Three to six bosons with an exponential well: energy bounds

N bosons move in the three-dimensional continuum at zero total momentum, with H = Σpᵢ²/2m + Σv(rᵢⱼ) and
v(r) = −1.3 exp(−r).
Units are ħ = m = 1. Bound the ground-state energy E for N = 3 to 6, and decide which clusters are stable.

Bounds and ranges are rounded outwards (lower ends down, upper ends up), with pair levels rounded down, and ⟨h⟩ and its terms up. Percentages come from the printed numbers, and those after ≤ are rounded up.

Pair bounds. E is at least the number of pairs times the lowest level of h = −a∇² + v. Dropping each pair's overall motion gives a = 1/(N − 1); the Hall–Post identity Σ(pᵢ − pⱼ)² = NΣpᵢ² − (Σpᵢ)² drops nothing and gives a = 2/N. From above, exp(−Σrᵢⱼ²/2Ns) gives each pair ⟨h⟩ = 3a/4s + ⟨v⟩. Percentages are gaps to the best upper bound, relative to its size.

N = 3. With a = 0.5, E ≥ 3 × (−0.03906) = −0.11718 (599%); with a ≈ 0.6667, E ≥ 3 × (−0.01111) = −0.03333 (99%, 0.02 s). No s was found that makes ⟨h⟩ negative.

N = 4. With a ≈ 0.3333, E ≥ 6 × (−0.0987) = −0.5922 (225%); with a = 0.5, E ≥ 6 × (−0.0391) = −0.2346 (29%, <0.01 s). At s = 2.98, E ≤ 6 × (0.1259 − 0.1447) = −0.1128; a function of Σrᵢⱼ² reaches −0.1595.

N = 5. With a = 0.25, E ≥ 10 × (−0.1505) = −1.5050 (151%); with a = 0.4, E ≥ 10 × (−0.0695) = −0.6950 (16%, 0.02 s). At s = 1.9, E ≤ 10 × (0.1579 − 0.2086) = −0.5070; a function of Σrᵢⱼ² reaches −0.5626.

N = 6. With a = 0.2, E ≥ 15 × (−0.1943) = −2.9145 (119%); with a ≈ 0.3333, E ≥ 15 × (−0.0987) = −1.4805 (11%, 0.01 s). At s = 1.41, E ≤ 15 × (0.1774 − 0.2587) = −1.2195; a function of Σrᵢⱼ² reaches −1.2831.

Upper bounds from sums of K Gaussians exp(−Σcᵢⱼrᵢⱼ²), symmetrized as needed:
system | K | E ≤ | gap to the best lower bound | time
N = 3 | 4 | −0.01606 | 103% | 0.1 s
N = 3 | 12 | −0.01676 | 99% | 0.5 s
N = 3 | 32 | −0.01677 | 99% | 3.3 s
N = 4 | 1 | −0.1133 | 67% | 0.01 s
N = 4 | 4 | −0.1816 | 29% | 0.2 s
N = 4 | 10 | −0.1821 | 29% | 1.3 s
N = 4 | 24 | −0.1821 | 29% | 8.6 s
N = 5 | 1 | −0.5080 | 31% | 0.04 s
N = 5 | 2 | −0.5962 | 17% | 0.5 s
N = 5 | 6 | −0.5985 | 16% | 4.6 s
N = 5 | 14 | −0.5986 | 16% | 31 s
N = 6 | 1 | −1.221 | 19% | 0.3 s
N = 6 | 2 | −1.331 | 11% | 6.2 s
N = 6 | 4 | −1.333 | 11% | 36 s
N = 6 | 7 | −1.333 | 11% | 111 s
Bases with ⟨H⟩ ≥ 0 are left out. Temple's inequality is not used, as it needs ⟨H²⟩, which for this potential and these states was not available in closed form.

Uncertified moments, in h's lowest level / in the last trial state:
N | ⟨T⟩ | rms r | R: probability of r < R
3 | 0.2122 / 0.1962 | 6.717 / 6.420 | 1.6: 0.097 / 0.078; 4.3: 0.498 / 0.477; 13: 0.946 / 0.960
4 | 0.7259 / 0.7380 | 3.691 / 3.322 | 1.1: 0.096 / 0.080; 2.7: 0.507 / 0.510; 6.9: 0.949 / 0.979
5 | 1.502 / 1.544 | 2.785 / 2.542 | 0.92: 0.100 / 0.084; 2.1: 0.496 / 0.495; 5.1: 0.950 / 0.980
6 | 2.533 / 2.608 | 2.326 / 2.151 | 0.8: 0.099 / 0.083; 1.8: 0.496 / 0.492; 4.2: 0.951 / 0.980
Dividing ⟨h⟩'s excess by h's even-parity gap bounds the chance that a pair is outside that level: (−0.005590 + 0.01111)/0.01111 ≤ 50% for N = 3, (−0.03035 + 0.0391)/0.0391 ≤ 23% for N = 4, (−0.05986 + 0.0695)/0.0695 ≤ 14% for N = 5 and (−0.08886 + 0.0987)/0.0987 ≤ 10% for N = 6.

Results. Two particles do not bind. For N = 3, −0.03333 ≤ E ≤ −0.01677: bound although no part of it is. For N = 4, −0.2346 ≤ E ≤ −0.1821: it is 0.148 to 0.218 below its lowest break-up threshold. For N = 5, −0.6950 ≤ E ≤ −0.5986: it is 0.36 to 0.52 below its lowest break-up threshold. For N = 6, −1.4805 ≤ E ≤ −1.333: it is 0.63 to 0.89 below its lowest break-up threshold.